Three charges in a plane: a lower bound from the local energy, built term by term

Particles 1, 2 and 3 move in the xy plane with masses 1, 10 and 2 and charges −1, −1 and 4, and their centre of mass is at rest. The distances of 1 and 2 from 3 are a and b, and from each other u. Throughout, ∇² stands for Σ∇ᵢ²/mᵢ and ∇f·∇g for Σ∇ᵢf·∇ᵢg/mᵢ, summed over the moving particles. E is the ground-state energy. In units with ħ = 1, in which the Coulomb energy of unit charges at unit distance is 1,
  H = −∇²/2 + V, with V = −4/a − 4/b + 1/u.
A large variational calculation gives E ≈ −68.738 (computed), and the continuum starts at −160/3. The task is to prove a lower bound without a basis set.

The configurations are |a − b| ≤ u ≤ a + b. The cosines of the triangle's angles at 1, 2 and 3 are c₁ = (a² + u² − b²)/(2au), c₂ = (b² + u² − a²)/(2bu) and c = (a² + b² − u²)/(2ab). The lowest state is unique and has no nodes, so it is a function of a, b and u. With Δ = ∇²,
  |∇a|² = 3/2, |∇b|² = 3/5, |∇u|² = 11/10, ∇a·∇b = c/2, ∇a·∇u = c₁, ∇b·∇u = c₂/10, Δa = 3/(2a), Δb = 3/(5b), Δu = 11/(10u).

The local energy of φ = exp(−S) is
  W = Hφ/φ = V + ΔS/2 − |∇S|²/2.
For any state ψ of this form, integration by parts gives ⟨ψ|H − W|ψ⟩ = ∫|∇ψ − ψ∇φ/φ|²/2 ≥ 0, so E ≥ inf W (Barta's inequality). Here S must be finite inside the region. It may have cusps, but no kink across a surface, which would add a delta function to W. W is concave in the coefficients of S, so optimizing them is a convex problem with one constraint for each configuration, and only a few constraints are active. Adding a multiple of f to S changes W at the rate Δf/2 − ∇S·∇f. It can raise the best bound by at most its coefficient times the sum of these rates, weighted by the active constraints' Lagrange multipliers. Limits are for ε → 0⁺. Where W diverges, the constraint is that its leading coefficient is not negative, and the rates are those of that coefficient. The rates use the printed coefficients. Multipliers and optimized values are only computed. The multipliers add up to 1, apart from those where W diverges, and negligible ones are left out. “Proved” means that W ≥ the bound, with its denominators cleared, was verified rigorously for all configurations by Bernstein subdivision. Proved bounds are rounded down, and the gaps and their percentages come from the bounds and E as printed.

Start with S = αa + βb + γu, for which
  W = (3α − 16)/(4a) + (3β − 40)/(10b) + (11γ + 20)/(20u) − 3α²/4 − 3β²/10 − 11γ²/20 − αβc/2 − αγc₁ − βγc₂/10.
With γ = 0, β = 13.4 and α = 5.4, E ≥ −112 is proved, which leaves a gap of 43 to the computed E.
At the optimum, the active constraints are:
  (1) a = 1/ε + 0.1, b = 0.1, u = 1/ε (particle 1 far away, in line on the same side of 3): W → −3α²/4 − αβ/2 − αγ − 3β²/10 + βγ/10 − 11γ²/20 + 3β − 40, multiplier 0.5
  (2) a = 0.1, b = 1/ε + 0.1, u = 1/ε (particle 2 far away, in line on the same side of 3): W → −0.75α² − 0.5αβ + αγ − 0.3β² − 0.1βγ − 0.55γ² + 7.5α − 40, multiplier 0.5
  (3) a = 0.1 + ε, b = ε, u = 0.1 (particle 2 at 3, in line on the same side of 3): εW → 0.3β − 4, multiplier 31
  (4) a = ε, b = 0.1 + ε, u = 0.1 (particle 1 at 3, in line on the same side of 3): εW → 3α/4 − 4, multiplier 15
Constraint (1) lies on a = 1/ε + ℓ, b = ℓ, u = 1/ε for some ℓ, where
  W → (3β − 40)/(10ℓ) − 3(α + β/3 + 2γ/3)²/4 − 13(β − γ)²/60.

Each new term comes from a scan of simple ones, with constants sized from the variational wave function. Every candidate in turn is added, with all the coefficients roughly optimized, and one is picked by how much of the gap it closes, with a penalty for a long Δf. The other candidates shown are sampled afterwards, favouring those that gain, but leaving out any that beat it or nearly tie. Pairs of the candidates shown are tried too, though some may be skipped. A pair is kept only if it looks clearly better than those tried that include the term picked and have no tiny coefficient. The search also tries dropping a term that it added earlier, or changing any constant in it. These tries are reported only when they are adopted.

Round 1. About 170 candidates are tried for a term δf, including these:
  f = (u − a)/(1 + a + u), Δf = −3/(2a(1 + a + u)) + 11/(10u(1 + a + u)) − 3(u − a)/(2a(1 + a + u)²) − 11(u − a)/(10u(1 + a + u)²) + 4/(5(1 + a + u)²) + 2(13 + 10c₁)(u − a)/(5(1 + a + u)³).
  f = b(u − a)/(0.1 + a + u).
  f = a²/(0.3 + b + u), Δf = 6/(0.3 + b + u) − 3a²/(5b(0.3 + b + u)²) − 11a²/(10u(0.3 + b + u)²) − 2a(c + 2c₁)/(0.3 + b + u)² + a²(17 + 2c₂)/(5(0.3 + b + u)³).
  f = ln(0.5 + a), Δf = 3/(a(1 + 2a)²).
The rates are left out, because not all their weighted sums are reliable.
With all the coefficients optimized again:
  f | best δ | bound
  (u − a)/(1 + a + u) | no gain (meaning under about 1% of what is left to gain)
  b(u − a)/(0.1 + a + u) | no gain
  a²/(0.3 + b + u) | −2.0 | −103
  ln(0.5 + a) | 0.99 | −107
Some of their pairs, including the one that looked best, as δf + ηg:
  f | g | best δ, η | bound
  (u − a)/(1 + a + u) | b(u − a)/(0.1 + a + u) | −4.2, −2.1 | −99.6
  (u − a)/(1 + a + u) | a²/(0.3 + b + u) | −0.29, −1.7 | −102.9
  b(u − a)/(0.1 + a + u) | ln(0.5 + a) | −2.1, 5.1 | −100.5
  (u − a)/(1 + a + u) | ln(0.5 + a) | 0.21, 1.1 | −106.5
Keep (u − a)/(1 + a + u) and b(u − a)/(0.1 + a + u), so that S = αa + βb + γu + δ(u − a)/(1 + a + u) + ηb(u − a)/(0.1 + a + u).
With η = −2, δ = −4, γ = 6.5, β = 13.4 and α = 1.4, E ≥ −102 is proved, which leaves a gap of 33.
At the optimum, the active constraints are:
  (1) a = 0.24, b = 0.63, u = 0.39 (in line on the same side of 3): multiplier 0.69
  (2) a = 0.31, b = 0.01, u = 0.3 (in line on the same side of 3): multiplier 0.26
  (3) a = 0.16, b = 6.1, u = 6.26 (in line on opposite sides of 3): multiplier 0.05
  (4) a = ε², b = ε + ε², u = ε (both at 3, in line on the same side of 3): ε²W → 3α/4 − 3δ/4 − 4, multiplier 9.6
  (5) a = 0.1 + ε, b = ε, u = 0.1 (particle 2 at 3, in line on the same side of 3): εW → 0.3β − 4, multiplier 7
  (6) a = ε, b = 1/ε + ε, u = 1/ε (particle 1 at 3, particle 2 far away, in line on the same side of 3): εW → 3α/4 − 3η/2 − 4, multiplier 4.4

Round 2. Try other constants in the term (u − a)/(1 + a + u), written as (u − a)/(k + a + u):
  k = 0.2: −86
  k = 0.5: −93
  k = 3: −109
  k = 5: −109
Keep k = 0.2, so that S = αa + βb + γu + δ(u − a)/(0.2 + a + u) + ηb(u − a)/(0.1 + a + u).
With η = −2.6, δ = −1, γ = 5.7, β = 13.34 and α = 0.4, E ≥ −86.4 is proved, which leaves a gap of 18.
At the optimum, the active constraints are:
  (1) a = 0.092, b = 0.356, u = 0.33 (66° apart as seen from 3): multiplier 0.65
  (2) a = 0.107, b = 0.253, u = 0.146 (in line on the same side of 3): multiplier 0.35
  (3) a = 0.1 + ε, b = ε, u = 0.1 (particle 2 at 3, in line on the same side of 3): εW → 0.3β − 4, multiplier 28
  (4) a = ε², b = ε + ε², u = ε (both at 3, in line on the same side of 3): ε²W → 3α/4 − 15δ/4 − 4, multiplier 2.8
  (5) a = ε, b = 1/ε + ε, u = 1/ε (particle 1 at 3, particle 2 far away, in line on the same side of 3): εW → 3α/4 − 3η/2 − 4, multiplier 0.49

Round 3. About 170 candidates are tried for a term ζf, including these:
  f = ab/(a + b), Δf = (6a⁴ + 4a³b − 5ab³ − 10abu² + 15b⁴)/(10ab(a + b)³).
  f = a²/(0.1 + b + u)², Δf = 6/(0.1 + b + u)² − 6a²/(5b(0.1 + b + u)³) − 11a²/(5u(0.1 + b + u)³) − 4a(c + 2c₁)/(0.1 + b + u)³ + 3a²(17 + 2c₂)/(5(0.1 + b + u)⁴).
  f = ln(0.2 + u²), Δf = 22/(1 + 5u²)².
  f = (u − a)³/(0.03 + b)², Δf = −9(u − a)²/(2a(0.03 + b)²) + 33(u − a)²/(10u(0.03 + b)²) + 6(13 − 10c₁)(u − a)/(5(0.03 + b)²) − 6(u − a)³/(5b(0.03 + b)³) + 6(5c − c₂)(u − a)²/(5(0.03 + b)³) + 18(u − a)³/(5(0.03 + b)⁴).
  f = ln(0.2 + b), Δf = 3/(b(1 + 5b)²).
With all the coefficients optimized again:
  f | rates at (1), (2), (3), (4), (5) | weighted sum | best ζ | bound
  ab/(a + b) | −3.3, −4.8, 0.3, 0.75, 0.75 | 7.0 | 1.1 | −81.3
  a²/(0.1 + b + u)² | 2.4, 5.5, −0.75, 0, 0 | −18 | no gain
  ln(0.2 + u²) | −4.98, 10.7, 0, 0, 0 | 0.51 | no gain
  (u − a)³/(0.03 + b)² | 18, 7.5, 0, 0, −2.3 | 13 | 0.042 | −85.5
  ln(0.2 + b) | −15, −22, 1.5, 0, 0 | 25 | 0.56 | −78.3
Keep ln(0.2 + b), so that S = αa + βb + γu + δ(u − a)/(0.2 + a + u) + ηb(u − a)/(0.1 + a + u) + ζ ln(0.2 + b).
With ζ = 0.6, η = −2.4, δ = −0.94, γ = 5.2, β = 10.63 and α = 0.64, E ≥ −78.6 is proved, which leaves a gap of 9.9.

So far, S = 0.64a + 10.63b + 5.2u − 0.94(u − a)/(0.2 + a + u) − 2.4b(u − a)/(0.1 + a + u) + 0.6 ln(0.2 + b)
gives E ≥ −78.6. The gap is 23% of the first one, and 64% of the binding energy. Optimized, all the terms give −78.3, and leaving out one that was added earlier would give:
  without (u − a)/(0.2 + a + u): −108
  without b(u − a)/(0.1 + a + u): −108

The search went further. Those steps are left out, as each gained little or was not proved, but they did lead to a better bound. The best one proved is E ≥ −74.9, which leaves a gap of 6.2, and comes from
  S = 1.14a + 10.83b + 4.17u − 0.84(u − a)/(0.2 + a + u) − 2.11b(u − a)/(0.1 + a + u) + 0.51 ln(0.2 + b) + 0.1u/(0.1 + a + b) + 0.5a(b − u)/(0.1 + b + u) + 0.3 ln(0.2 + u²).